Three-index conditions on a few orbitals: NCl⁻, (7e, 5o)

The bond length is set to 1.80 Å. H is the Coulomb Hamiltonian of 7 electrons in the 5 natural orbitals of a ²B₂ CASSCF/def2-SVP solution, with 9 inner orbitals (6 a₁, 2 b₁, 1 b₂) kept full. This finite model is defined by its integrals in double precision, and its lower bounds say nothing about the continuum.

Orbitals (C2v labels; main atomic weights):
1 (b₂): Cl 3pπ
2 (b₁): N 2pπ
3 (a₁): σ; Cl 3p 58%, N 2p 37%
4 (b₂): N 2pπ
5 (a₁): σ*; N 2p 60%, Cl 3p 29%

The determinant Φ with occupations |22210⟩ and unpaired spins up lies at −513.6209 hartree. E is H's lowest doublet eigenvalue, in millihartree (mEh) from there, and −E will be called the correlation energy. On which orbitals must T1 and T2′ be imposed to mend the DQG lower bound?

Energy bounds are rounded outwards (lower ones down, upper ones up). The gaps and percentages that follow come from the printed numbers, and are rounded up where marked ≤.

⟨H⟩ is linear in the one- and two-electron density matrices (the moments), so its minimum under conditions that every state obeys is a lower bound, here certified in interval arithmetic. The minimizing moments are called the optimum. With annihilators a, occupations n = a†a and their total N, ⟨B†B⟩ ≥ 0 for any linear combination B of monomials aa (D), a†a† (Q) or a†a (G). For aaa (T1) or a†aa (T2), the three-electron terms cancel in ⟨B†B + BB†⟩ ≥ 0. T2′ is ⟨B†B + CC†⟩ ≥ 0, where C is of type a†aa and B adds single annihilators to it. With S_z = S = 1/2, the sum rules are ⟨X(N↑ − 4)⟩ = ⟨X(N↓ − 3)⟩ = ⟨XS₊⟩ = 0 for X = 1 or a†a.

Full CI (12 ²B₂ functions) gives a state Ψ with the leading weights |22210⟩ 0.971, |22012⟩ 0.020, |12121⟩ 0.0035, |20212⟩ 0.0023, |22111⟩ 0.0022, |12022⟩ 0.00041 and occupations 1.996, 1.995, 1.953, 1.004, 0.052. Ψ proves E ≤ −26.5077 and is numerically exact, so a lower bound's gap to that is its own slack. DQG gives E ≥ −26.6095 in 0.05 s, a gap of 0.1018 mEh, or 0.38% of the correlation energy.

Restricted to k orbitals, T1 and T2′ are matrices with one row for each operator, or C(2k,3) + 2k C(2k,2) + 2k rows. The DQG optimum, with (uncertified) occupations 1.995, 1.995, 1.953, 1.005, 0.053, violates them by over 10⁻⁵ on 2 of the 10 pairs, 8 of the 10 triples and 5 of the 5 quadruples of orbitals. An eigenvalue is the least value of a condition's mean square over B with coefficients of norm 1. Each line below adds the conditions on one of the most violated sets to DQG, or on all sets of a size at once, as separate matrices.
orbitals | rows | lowest eigenvalue | E ≥ | DQG gap closed
{2,4} | 32 | −0.00009 | −26.6064 | 3.0%
{1,4} | 32 | −0.00008 | −26.6071 | 2.4%
{2,3,5} | 116 | −0.00042 | −26.5975 | 12%
{3,4,5} | 116 | −0.00031 | −26.5891 | 20%
{1,2,4} | 116 | −0.00011 | −26.5926 | 17%
{2,3,4,5} | 288 | −0.00084 | −26.5756 | 33%
{1,3,4,5} | 288 | −0.00067 | −26.5119 | 96%
{1,2,3,5} | 288 | −0.00059 | −26.5705 | 38%
{1,2,3,4} | 288 | −0.00019 | −26.5815 | 28%
all pairs | 320 | – | −26.5960 | 13%
all triples | 1160 | – | −26.5748 | 34%
all quadruples | 1440 | – | −26.5078 | 99.9%

Now grow the best of those quadruples, 1 [Cl 3pπ], 3 [σ], 4 [N 2pπ] and 5 [σ*], by adding each time the orbital that exposes the lowest eigenvalue. The DQG optimum violates T1 on the set. Take B₁ = a₃↓a₃↑a₁↓, B₂ = a₄↓a₃↓a₃↑, B₃ = a₅↑a₃↓a₁↓ and B₄ = a₅↑a₄↓a₃↓ (braces are anticommutators).
rounded mean of | Ψ | DQG
{B₁†, B₁} = n₁↓n₃↑n₃↓ + (1−n₁↓)(1−n₃↑)(1−n₃↓) = 1 − n₁↓ − n₃↑ − n₃↓ + n₁↓n₃↑ + n₁↓n₃↓ + n₃↑n₃↓ | 0.97373 | 0.97346
{B₂†, B₂} = n₃↑n₃↓n₄↓ + (1−n₃↑)(1−n₃↓)(1−n₄↓) | 0.02041 | 0.02111
{B₃†, B₃} = n₁↓n₃↓n₅↑ + (1−n₁↓)(1−n₃↓)(1−n₅↑) | 0.00424 | 0.00445
{B₄†, B₄} = n₃↓n₄↓n₅↑ + (1−n₃↓)(1−n₄↓)(1−n₅↑) | 0.00229 | 0.00239
{B₁†, B₂} = [n₃↑n₃↓ − (1−n₃↑)(1−n₃↓)]a†₁↓a₄↓ = −(1 − n₃↑ − n₃↓)a†₁↓a₄↓ | 0.00624 | 0.00736
{B₁†, B₃} = −[n₁↓n₃↓ − (1−n₁↓)(1−n₃↓)]a†₃↑a₅↑ = (1 − n₁↓ − n₃↓)a†₃↑a₅↑ | −0.02064 | −0.02005
{B₁†, B₄} = [n₃↓ + (1−n₃↓)]a†₁↓a†₃↑a₅↑a₄↓ = a†₁↓a†₃↑a₅↑a₄↓ | −0.04391 | −0.04425
{B₂†, B₃} = [n₃↓ + (1−n₃↓)]a†₃↑a†₄↓a₅↑a₁↓ = a†₃↑a†₄↓a₅↑a₁↓ | −0.00563 | −0.00599
{B₂†, B₄} = [n₃↓n₄↓ − (1−n₃↓)(1−n₄↓)]a†₃↑a₅↑ = −(1 − n₃↓ − n₄↓)a†₃↑a₅↑ | −0.00269 | −0.00285
{B₃†, B₄} = −[n₃↓n₅↑ − (1−n₃↓)(1−n₅↑)]a†₁↓a₄↓ = (1 − n₃↓ − n₅↑)a†₁↓a₄↓ | 0.00138 | 0.00076
For B = B₁ + 4B₂ + 6B₃ + 18B₄, the last column gives ⟨B†B + BB†⟩ = 0.97346 + 16×0.02111 + 36×0.00445 + 324×0.00239 + 8×0.00736 − 12×0.02005 − 36×0.04425 − 48×0.00599 − 144×0.00285 + 216×0.00076 = −0.06270, against 0.05685 in Ψ.
The DQG optimum violates T2′ on the set. For B = a†₄↑a₅↓a₃↓, {B†, B} = n₃↓(1−n₄↑)n₅↓ + (1−n₃↓)n₄↑(1−n₅↓) = n₄↑ − n₃↓n₄↑ + n₃↓n₅↓ − n₄↑n₅↓ has the rounded mean 0.0000 in Ψ, but −0.0003 in that optimum. With 288 rows on {1,3,4,5} (0.2 s), E ≥ −26.5119: 96% of the DQG gap is closed.

Orbital 2 [N 2pπ] comes last. The previous optimum violates T2′ on the enlarged set. Take B₁ = a†₂↑a₅↓a₄↓, B₂ = a†₃↑a₂↓a₁↓ and B₃ = a†₅↑a₄↓a₂↓, with {B₁†, B₂} = 0.
rounded mean of | Ψ | optimum
{B₁†, B₁} = (1−n₂↑)n₄↓n₅↓ + n₂↑(1−n₄↓)(1−n₅↓) = n₂↑ − n₂↑n₄↓ − n₂↑n₅↓ + n₄↓n₅↓ | 0.971429 | 0.971414
{B₂†, B₂} = n₁↓n₂↓(1−n₃↑) + (1−n₁↓)(1−n₂↓)n₃↑ | 0.020811 | 0.020823
{B₃†, B₃} = n₂↓n₄↓(1−n₅↑) + (1−n₂↓)(1−n₄↓)n₅↑ | 0.003840 | 0.003832
{B₁†, B₃} = [n₄↓ + (1−n₄↓)]a†₅↑a†₅↓a₂↓a₂↑ = a†₅↑a†₅↓a₂↓a₂↑ | −0.047386 | −0.047523
{B₂†, B₃} = −[n₂↓ + (1−n₂↓)]a†₁↓a†₅↑a₄↓a₃↑ = −a†₁↓a†₅↑a₄↓a₃↑ | 0.005629 | 0.005634
For B = B₁ − 6B₂ + 21B₃, the last column gives ⟨B†B + BB†⟩ = 0.971414 + 36×0.020823 + 441×0.003832 − 42×0.047523 − 252×0.005634 = −0.004780, against 0.005345 in Ψ. With 580 rows on {1,2,3,4,5} (0.4 s), E ≥ −26.5078: 99.9% of the DQG gap is closed, and 0.0001 mEh (≤ 0.00038% of the correlation energy) is left.

Leaving one orbital out loses part of the full gain, from DQG to T1 and T2′ on all orbitals:
orbital | occupation in Ψ | E ≥ | share of the full gain lost
1 [Cl 3pπ] | 1.996 | −26.5756 | 67%
2 [N 2pπ] | 1.995 | −26.5119 | 4.0%
3 [σ] | 1.953 | −26.5877 | 79%
4 [N 2pπ] | 1.004 | −26.5705 | 62%
5 [σ*] | 0.052 | −26.5815 | 72%

So 4 of the 5 orbitals, with 50% of the rows, bring 96% of what all 5 gain.